Three polarized electrons on a sphere around a monopole

Three polarized electrons move on a continuous sphere of radius R = 0.5 bohr, pierced evenly by seven flux quanta (all Landau levels, no Zeeman term). In units of R and ħ²/mR², and with kinetic momenta π, H = Σ½πᵢ² + ΣV over three pairs, with V = 0.5/r along the chord r. E is the lowest level with L = 15/2.

Bounds are rounded outwards (lower ones down, upper ones up). Gaps come from the printed numbers.

Shells l = 7/2, 9/2, 11/2, 13/2, … have energies 1.75, 6.25, 11.75, 18.25, … This symmetry first occurs in the configuration (7/2)³, and has 1, 2, 3, 3, 1, 7, 3, … multiplets at kinetic energies 5.25, 9.75, 14.25, 15.25, 18.75, 19.75, 21.75, … So r ≤ 2 gives E ≥ 5.25 + 3 × 0.25 = 6.

In Legendre polynomials 1/r = ΣPₖ and r = 4/3 − (4/5)P₁ − (4/21)P₂ − (4/45)P₃ − (4/77)P₄ − … By exchange symmetry and angular momentum J, that state and the first of some other symmetries have these numbers of pairs.
pair | J | ⟨1/r⟩ = ⟨P₀⟩ + ⟨P₁⟩ + … | ⟨r⟩ | L = 15/2 | L = 11/2 | L = 9/2 | L = 7/2
(7/2)², antisymmetric | 0 | 1 − 7/9 + 7/15 − 7/33 + 7/99 + … = 8/15 | 32/17 | 0 | 0 | 0 | 3/4
(7/2)², antisymmetric | 2 | 1 − 17/27 + 49/225 − 1/99 − 7/297 + … ≈ 0.56218 | 1.7974 | 0 | 5/6 | 13/42 | 5/12
(7/2)², antisymmetric | 4 | 1 − 23/81 − 7/45 + 101/1089 + 7/891 + … ≈ 0.65303 | 1.5817 | 15/22 | 13/22 | 150/77 | 3/4
(7/2)², antisymmetric | 6 | 1 + 7/27 − 7/45 − 119/1089 − 7/297 + … ≈ 0.96878 | 1.1666 | 51/22 | 52/33 | 49/66 | 13/12
For L = 15/2, first order is 5.25 + 0.5 × (0.4452 + 2.2458), so E ≤ 6.596. Bazley's V ≥ Π(ΠV⁻¹Π)⁻¹Π, with Π projecting on this configuration, puts 1/⟨r⟩ for ⟨1/r⟩, giving 5.25 + 0.5 × (0.4311 + 1.9871) ≈ 6.459. The untouched levels start at 9.75, so E ≥ 6.459.

Projecting V + c on all products under a kinetic cut leaves the others above cut − 3c. For example 1/(V + 18.3) ≈ 0.0532 − 0.00129P₁ − 0.00120P₂ − 0.00113P₃ − … Against Rayleigh–Ritz there, relative to the Coulomb shift 1.33:
cut | multiplets | c | lower | upper | gap | time
14.25 | 3 | 2.5 | 6.568 | 6.584 | 1.2% | 10 ms
19.75 | 10 | 4.3 | 6.5752 | 6.5812 | 0.45% | 20 ms
25.25 | 24 | 6.2 | 6.5773 | 6.5805 | 0.24% | 70 ms
33.75 | 56 | 9 | 6.5786 | 6.5801 | 0.11% | 0.17 s
43.75 | 114 | 12.3 | 6.57909 | 6.57991 | 0.062% | 0.36 s
61.75 | 246 | 18.3 | 6.57941 | 6.57983 | 0.032% | 1.3 s
At the last cut c = 0 would give 6.57598. Altogether 6.57941 ≤ E ≤ 6.57983. In the trial state's main configurations, the projected (and trial) state has weight 0.997 (0.997) in (7/2)³ and 0.003 (0.003) in (7/2)²(9/2), and its pairs average P₁ ≈ 0.110 (0.110), P₂ ≈ −0.163 (−0.163) and P₃ ≈ −0.058 (−0.058).

The same method encloses those other symmetries' lowest levels.
symmetry | first in | first order | lowest level | against E
L = 11/2 | (7/2)³ | 5.25 + 0.5 × (0.4685 + 0.3859 + 1.5266) ≈ 6.441 | [6.43181, 6.43236] | 0.14705 to 0.14802 below
L = 9/2 | (7/2)³ | 5.25 + 0.5 × (0.1740 + 1.2721 + 0.7192) ≈ 6.333 | [6.32687, 6.32715] | 0.25226 to 0.25296 below
L = 7/2 | (7/2)³ | 5.25 + 0.5 × (0.4000 + 0.2342 + 0.4898 + 1.0495) ≈ 6.337 | [6.33075, 6.33115] | 0.24826 to 0.24908 below